Casimir bounds for Ni₃Cu as a triangle with a dangling site

Site 1 is Cu²⁺ (s = 1/2); sites 2, 3, 4 are Ni²⁺ (s = 1). H = Σ J Sᵢ·Sⱼ over 4 bonds (model values, cm⁻¹):
J = 20 on 1–2, 1–3
J = 10 on 2–3
J = 4 on 3–4
Bound E₀, the lowest of its 54 energies, by splitting H into solvable pieces.

Bounds are rounded outwards (lower ones down, upper ones up). Gaps, the slack and its shares come from the printed numbers.

If H is a sum of pieces, E₀ is at least the sum of their lowest eigenvalues. S(A) sums the spins on the sites A, so S(A)² = Σ s(s+1) + 2Σ Sᵢ·Sⱼ. Two such spins of sizes a and b, coupled to c (written a ⊗ b → c), have S(A)·S(B) = [c(c+1) − a(a+1) − b(b+1)]/2.

Minimizing each bond, E₀ ≥ −2×20×(1/2)×(1 + 1) − 10×1×(1 + 1) − 4×1×(1 + 1) = −68. That would need S₃·S(1,2,4) = −1 − 2×2 = −5, below its minimum −3.5.

A star is a site with some of its neighbours. A linear program shares the couplings among stars:
  4 S₃·S(1,2,4) ≥ −4×1×(5/2 + 1) = −14
  15 S₁·S(2,3) ≥ −15×(1/2)×(2 + 1) = −22.5
  5 S₂·S(1,3) ≥ −5×1×(3/2 + 1) = −12.5
  S₃·S(1,2) ≥ −1×(3/2 + 1) = −2.5
Pairs in several pieces get their full J: 15 + 5 = 20 on 1–2; 15 + 4 + 1 = 20 on 1–3; 5 + 4 + 1 = 10 on 2–3. So E₀ ≥ −14 − 22.5 − 12.5 − 2.5 = −51.5. No weights do better: ⟨Sᵢ·Sⱼ⟩ = −0.75 on 1–2, 1–3; −1.75 on 2–3; −1 on 3–4 obeys all such inequalities at this energy. But it makes S(1,2,3)² = 4.75 + 2×(−2×0.75 − 1.75) = −1.75, below its minimum 0.75.

Adding triangles:
  10 S₁·S(2,3) ≥ −10×(1/2)×(2 + 1) = −15
  5 S(1,2,3)² ≥ 5×(1/2)×(3/2) = 3.75
  4 S₃·S₄ ≥ −4×1×(1 + 1) = −8
Pairs in several pieces get their full J: 2×10 = 20 on 1–2, 1–3. Subtract the squares' s(s+1) terms, 5×0.75 + 10×2 = 23.75. So E₀ ≥ −15 + 3.75 − 8 − 23.75 = −43.

S(A)², S(B)² and S(A)·S(B) commute, so mixed pieces are solvable too, bonded or not:
  4 S₃·S(1,2,4) + S(1,2,4)² is least at 1 ⊗ 3/2 → 1/2: 4×(−2.5) + 3.75 = −6.25
  16 S₁·S(2,3) + 3 S(2,3)² is least at 1/2 ⊗ 1 → 1/2: 16×(−1) + 3×2 = −10
  −2 S₄·S(1,2) + S(1,2)² is least at 1 ⊗ 1/2 → 3/2: −2×0.5 + 0.75 = −0.25
Pairs in several pieces get their full J: 16 + 2×2 = 20 on 1–2; 16 + 4 = 20 on 1–3; 2 − 2 = 0 on 1–4, 2–4; 6 + 4 = 10 on 2–3. Subtract the squares' s(s+1) terms, 9×2 + 2×0.75 = 19.5. So E₀ ≥ −6.25 − 10 − 0.25 − 19.5 = −36.

Any state's mean energy bounds E₀ from above. A collinear state with 3 down frustrates 1–2 and gives −2×10 − 4 + 10 = −14. In a coupled state Sᵢ acts as gᵢS(A) (projection theorem), with g = 1 at first. Joining A to B adds the energy K times the product S(A)·S(B), where K = Σ J gᵢgⱼ over the bonds between them:
  S₂ with S₃, 1 ⊗ 1 → 1: product (2 − 2 − 2)/2 = −1, K = 10, energy −10; g scales by 1/2 and 1/2.
  S₁ with S(2,3), 1/2 ⊗ 1 → 1/2: product (0.75 − 0.75 − 2)/2 = −1, K = 2×20×(1/2) = 20, energy −20; g scales by (0.75 − 1)/0.75 = −1/3 and 4/3.
  S(1,2,3) with S₄, 1/2 ⊗ 1 → 1/2: product (0.75 − 0.75 − 2)/2 = −1, K = 4×(2/3) = 8/3, energy −8/3.
So E₀ ≤ −10 − 20 − 8/3 = −98/3, with S = 1/2.

method | certified E₀ | relative gap to −34.209
4 bonds | ≥ −68.000 | 98.8%
+ 6 stars | ≥ −51.500 | 51%
+ 1 triangle | ≥ −43.000 | 26%
3 pieces as above | ≥ −36.000 | 5.2%
SDP, ⟨O†O⟩ ≥ 0 for O linear in the spins (6 moments, <0.1 s) | ≥ −43.001 | 26%
SDP, O quadratic (21 moments, <0.1 s) | ≥ −34.360 | 0.44%
collinear | ≤ −14.000 | 59%
coupled | ≤ −32.666 | 4.5%
diagonalization (blocks ≤ 5, <0.1 s) | −34.210 to −34.209 | 0

Uncertified ⟨Sᵢ·Sⱼ⟩ in the ground state (coupled state in brackets): −0.816 (−0.500) on 1–2, −0.151 (−0.500) on 1–3, −0.946 (−1.000) on 2–3, −1.354 (−0.667) on 3–4. The last split's slack, −34.209 + 36 = 1.791, divides among its pieces by how far their means in that state (from unrounded correlations) exceed their minima:
piece | mean | minimum | share
16 S₁·S(2,3) + 3 S(2,3)² | −9.14 | −10 | 48%
−2 S₄·S(1,2) + S(1,2)² | 0.585 | −0.25 | 47%
4 S₃·S(1,2,4) + S(1,2,4)² | −6.152 | −6.25 | 5%

Diagonalization finds S = 1/2 for the ground state. It puts other total spins, led by 3/2, above −30.527, so at least 3.682 cm⁻¹ higher.